Band minimum with Rashba spin–orbit coupling and a Zeeman term, in a hexagonal lattice with plane group p6

A spin-½ particle in the infinite plane has H = p² + 1.5 p₁σy − 1.5 p₂σx + σz + V, where p₁ and p₂ are the components of −i∇ along ∇x and across it (on the side of ∇y), and

V = −0.3 C₁ − 0.1 C₂
C₁ = cos x + cos y + cos(x − y)
C₂ = cos(4x − y) + cos(3x − 4y) + cos(x + 3y)

The coordinates are the phases bᵢ·r of the cell's reciprocal basis, so ∇² = ∂x² + ∂x∂y + ∂y², with energies in units of ħ²b₁²/2m. Reciprocal vectors G = (h, j) have integer entries, and |G|² = h² + hj + j². Bound its least energy E₁ over all Bloch vectors.

Bounds are rounded outwards (lower ones down, upper ones up), and squared distances are rounded up. Percentages come from the printed numbers.

Term by term, V ≥ v = −(0.3×3 + 0.1×3) = −1.2. First bound E₀, the least energy of p² + V, whose eigenfunction is positive and so fully symmetric.

function | t = p² | mean square
f₁ = 1 | 0 | 1
f₂ = cos x + cos y + cos(x − y) | 1 | 3/2
f₃ = cos(2x − y) + cos(x − 2y) + cos(x + y) | 3 | 3/2
f₄ = cos 2x + cos 2y + cos(2x − 2y) | 4 | 3/2
f₅ = cos(3x − y) + cos(2x − 3y) + cos(x + 2y) | 7 | 3/2
f₆ = cos 3x + cos 3y + cos(3x − 3y) | 9 | 3/2
f₇ = cos(4x − 2y) + cos(2x − 4y) + cos(2x + 2y) | 12 | 3/2
f₈ = cos(4x − y) + cos(3x − 4y) + cos(x + 3y) | 13 | 3/2
f₉ = cos 4x + cos 4y + cos(4x − 4y) | 16 | 3/2
f₁₀ = cos(5x − 2y) + cos(3x − 5y) + cos(2x + 3y) | 19 | 3/2
f₁₁ = cos(5x − y) + cos(4x − 5y) + cos(x + 4y) | 21 | 3/2

C₁f₁ = f₂
C₂f₁ = f₈
Vf₁ = −0.3 f₂ − 0.1 f₈
C₁f₂ = (3/2) f₁ + f₂ + f₃ + (1/2) f₄
C₂f₂ = (1/2) f₅ + (1/2) f₆ + (1/2) f₇ + (1/2) f₉ + (1/2) f₁₀ + (1/2) f₁₁
Vf₂ = −0.45 f₁ − 0.3 f₂ − 0.3 f₃ − 0.15 f₄ − 0.05 f₅ − 0.05 f₆ − 0.05 f₇ − 0.05 f₉ − 0.05 f₁₀ − 0.05 f₁₁

Orthogonal to f₁ and f₂, p² + V ≥ t + v ≥ 3 − 1.2 = 1.8. So E = −0.168 is a lower bound if the Schur complement of p² + V − E on f₁ and f₂ is nonnegative. Each other function lowers that by at most the product of its couplings over t + v − E, which leaves [[a, b], [b, c]], with
a = 0.168 − 0.015/11.968 ≥ 0.1667
c = 1.302 − 0.135/1.968 − 0.03375/2.968 − 0.00375/5.968 − 0.00375/7.968 − 0.00375/10.968 − 0.00375/14.968 − 0.00375/17.968 − 0.00375/19.968 ≥ 1.2199
b = −0.45
As a > 0 and ac ≥ b², E₀ ≥ −0.168. From above, f₁ + u f₂ has energy (−0.9 u + 1.05 u²)/(1 + 1.5 u²), and u = 0.35 gives E₀ ≤ −0.157. More functions give −0.165 ≤ E₀ ≤ −0.164.

Without V the least energy is min [p² − √(2.25 p² + 1)] = −145/144, so E₁ ≥ −2.21. Multiplying the minimizing spinor plane wave by that eigenfunction gives E₁ ≤ E₀ − 145/144 ≤ −1.17. Completing squares, H = (p₁ + 0.75σy)² + (p₂ − 0.75σx)² − 1.125 + 1σz + V. A gauge field, even a matrix one, can't bring the kinetic energy below that of the spinor's modulus, so this diamagnetic inequality gives E₁ ≥ E₀ − 1.125 − 1 ≥ −2.29. Or give a share s of p² to the spin terms and the rest to V, and add the two parts' least energies. These rows include the best of s = 0.1, 0.2, …, 0.9:

s | spin part ≥ | lattice part ≥ | E₁ ≥
0.5 | −1.35 | −0.32 | −1.67
0.7 | −1.12 | −0.44 | −1.56
0.9 | −1.03 | −0.67 | −1.70

V's symmetries, with the spin turned to match, leave 1/6 of the zone, a triangle with corners Γ = (0, 0), K′ = (2/3, −1/3) and K = (1/3, 1/3). Keep 146 spinor waves, and use H ≥ p² − 1.5 |p| − 2.2 on the rest, with |p| ≥ |G| − max |k|, in a Schur complement at energy 0.4, to get a lower matrix. Cut the domain into cells, and let μ be the lower matrix's least eigenvalue at k, which is at most the lowest band there. For any point c, μ − |k − c|² is concave in k, so its least value at the corners bounds the whole cell. With rounded entries, eight triangles give E₁ ≥ −1.46:

corners | μ there | c | squared distance to c | least difference
Γ, (1/3, −1/6), (1/6, 1/6) | −1.41, −1.42, −1.42 | (0.19, 0) | 0.04, 0.03, 0.03 | −1.45
(1/6, 1/6), (1/3, −1/6), (1/3, 1/12) | −1.42, −1.42, −1.43 | (0.29, 0) | 0.03, 0.03, 0.02 | −1.45
(1/6, 1/6), (1/3, 1/12), K | −1.42, −1.43, −1.43 | (0.29, 0.23) | 0.03, 0.02, 0.02 | −1.45
(1/3, −1/6), (1/2, −1/4), (1/2, 0) | −1.42, −1.43, −1.43 | (0.46, −0.1) | 0.03, 0.02, 0.02 | −1.45
(1/3, −1/6), (1/2, 0), (1/3, 1/12) | −1.42, −1.43, −1.43 | (0.42, −0.06) | 0.03, 0.02, 0.02 | −1.45
(1/3, 1/12), (1/2, 0), K | −1.43, −1.43, −1.43 | (0.42, 0.17) | 0.03, 0.03, 0.03 | −1.46
(1/2, −1/4), (7/12, −1/6), (1/2, 0) | −1.43, −1.43, −1.43 | (0.5, −0.12) | 0.02, 0.01, 0.02 | −1.45
(1/2, −1/4), K′, (7/12, −1/6) | −1.43, −1.43, −1.43 | (0.58, −0.25) | 0.01, 0.01, 0.01 | −1.44

Ritz's value at K′ gives E₁ ≤ −1.42355. The slack is the distance to the best upper bound, as a share of E₀ − E₁ ≈ 1.26. Now bisect the worst cell repeatedly, each half keeping its parent's bound if that is better. Here the corner values and distances aren't rounded.

method | E₁ ≥ | slack | time
diamagnetic | −2.29 | 69% | –
sharing, s = 0.7 | −1.56 | 11% | –
one triangle | −1.54 | 9.2% | 20 ms
eight triangles | −1.444 | 1.6% | 0.2 s
30 triangles | −1.4280 | 0.35% | 1.1 s
120 triangles | −1.42408 | 0.042% | 4.4 s

So −1.42408 ≤ E₁ ≤ −1.42355. At Γ the band is at least −1.410, so the minimum isn't there. The spin terms gain between 1.24 and 1.26 times what they do without V. At other couplings:

spin–orbit terms times | E₀ − E₁ | without V | a near-best k
0.5 | [1.03, 1.04] | 1.00 | (0, 0)
1 | [1.25, 1.27] | 1.01 | (0.67, −0.33)
1.5 | [1.79, 1.80] | 1.46 | (0, 0)